A particle in a floor plan of seven rectangles

· A · ·
B C · ·
D E F G

The columns are 2, 2, 3 and 1 wide, and the rows, from the top, 1, 2 and 3 high. Bound the lowest eigenvalue λ of the continuum −∇² in the lettered region, with ψ = 0 on its walls. Which shared edges matter most to the lower bound?

Bounds are rounded outwards (lower ones down, upper ones up). Gaps and losses come from the printed bounds.

Enlarging the region lowers λ, so the enclosing 8×6 box gives λ ≥ π²(1/64 + 1/36) ≥ 0.4283. Rounding it into a disc of the same area 34 also lowers it (Faber–Krahn), so λ ≥ 2.4048²π/34 ≥ 0.5343. Along a wall-to-wall chord of length ℓ, the kinetic energy is at least π²/ℓ² per unit probability. Summed over the axis-parallel chords through a point, 1/ℓ² is 1/64 + 1/36 = 25/576 in E; 1/64 + 1/25 = 89/1600 in D; 1/36 + 1/16 = 13/144 in C; 1/25 + 1/16 = 41/400 in B; 1/64 + 1/9 = 73/576 in F and G; 1/36 + 1/4 = 5/18 in A. So λ ≥ 25π²/576 ≥ 0.4283.

The inscribed 4×5 rectangle BCDE gives λ ≤ 41π²/400 ≤ 1.012. A better trial state mixes the normalized ground states of three rectangles, each extended by zero: u₁ on BCDE (4×5, level 1.012), u₂ on DEFG (8×3, level 1.251) and u₃ on ACE (2×6, level 2.742). Where they overlap, (∫uᵢuⱼ, ∫∇uᵢ·∇uⱼ) is (0.439, 0.242) for u₁u₂; (0.570, 0.509) for u₁u₃; (0.347, 0.150) for u₂u₃. These are rounded to the safe side, and ψ = 10u₁ + 5u₂ + u₃ has ∫ψ² ≥ 184.77 and ∫|∇ψ|² ≤ 171.097, so λ ≤ 0.9260.

Hersch's method gives each shared edge its own number p, and adds p∫ψ² over that edge to the energy on one side and −p∫ψ² on the other, which changes nothing in total. Each rectangle then separates into intervals with these Robin coefficients at their ends (∞ at walls), and λ is at least the lowest rectangle's level. The table gives each interval's two coefficients and its ground state, with rounded constants and coordinates measured within the rectangle, and adds up the exact levels, each rounded down.

rectangle | x ends: ground state | y ends: ground state | level ≥
A | (∞, ∞): sin(πx/2) | (−1.5, ∞): sinh(1.29(1−y)) | 2.467 − 1.659 = 0.808
B | (∞, −0.26): sin(0.572x) | (−0.14, ∞): sin(0.685(2−y)) | 0.327 + 0.468 = 0.795
C | (0.26, ∞): sin(0.923(2−x)) | (−0.42, 1.5): sinh(0.229(2−y) + 0.15) | 0.851 − 0.053 = 0.798
D | (∞, −0.17): sin(0.659x) | (∞, 0.14): sin(0.600y) | 0.434 + 0.360 = 0.794
E | (0.17, 0.56): cos(0.548x − 0.30) | (∞, 0.42): sin(0.703y) | 0.300 + 0.494 = 0.794
F | (−0.56, 1.09): sinh(0.546(3−x) + 0.55) | (∞, ∞): sin(πy/3) | −0.299 + 1.096 = 0.797
G | (−1.09, ∞): sinh(0.524(1−x)) | (∞, ∞): sin(πy/3) | −0.275 + 1.096 = 0.821

Hence λ ≥ 0.794, set by D and E. Subdividing tightens this. Each row below uses the optimal p on its grid for the lower bound, and Rayleigh–Ritz with piecewise biquadratic functions for the upper one. Graded parts grow as 1:3:5:… from both ends.

parts per side | numbers p | functions | lower | upper | gap/upper | time
1 | 7 | 15 | 0.795 | 0.862 | 7.8% | 7 ms
2 equal | 42 | 85 | 0.813 | 0.850 | 4.4% | 10 ms
4 equal | 196 | 393 | 0.828 | 0.846 | 2.1% | 30 ms
8 equal | 840 | 1681 | 0.8365 | 0.8443 | 0.92% | 90 ms
8 graded | 840 | 1681 | 0.8398 | 0.8436 | 0.45% | 90 ms
16 graded | 3472 | 6945 | 0.8423 | 0.8435 | 0.14% | 0.4 s

The certificate's 0.794 closes 84% of the gap between Faber–Krahn's 0.5343 and the upper bound 0.8435.

The undivided rectangles give 0.7959 with optimal p. Here one edge at a time is held at p = 0, a plain Neumann cut, and the others are re-optimized.

edge | size of its best p | λ ≥ | loss
E–F | 0.56 | 0.6694 | 0.1265
C–E | 0.42 | 0.7047 | 0.0912
A–C | 1.50 | 0.7505 | 0.0454
D–E | 0.17 | 0.7641 | 0.0318
B–C | 0.25 | 0.7733 | 0.0226
B–D | 0.15 | 0.7890 | 0.0069
F–G | 1.10 | 0.7892 | 0.0067

The largest p, 1.50 at A–C, isn't the most needed: its two rectangles hold 14% of the best trial state, and those of E–F hold 53%.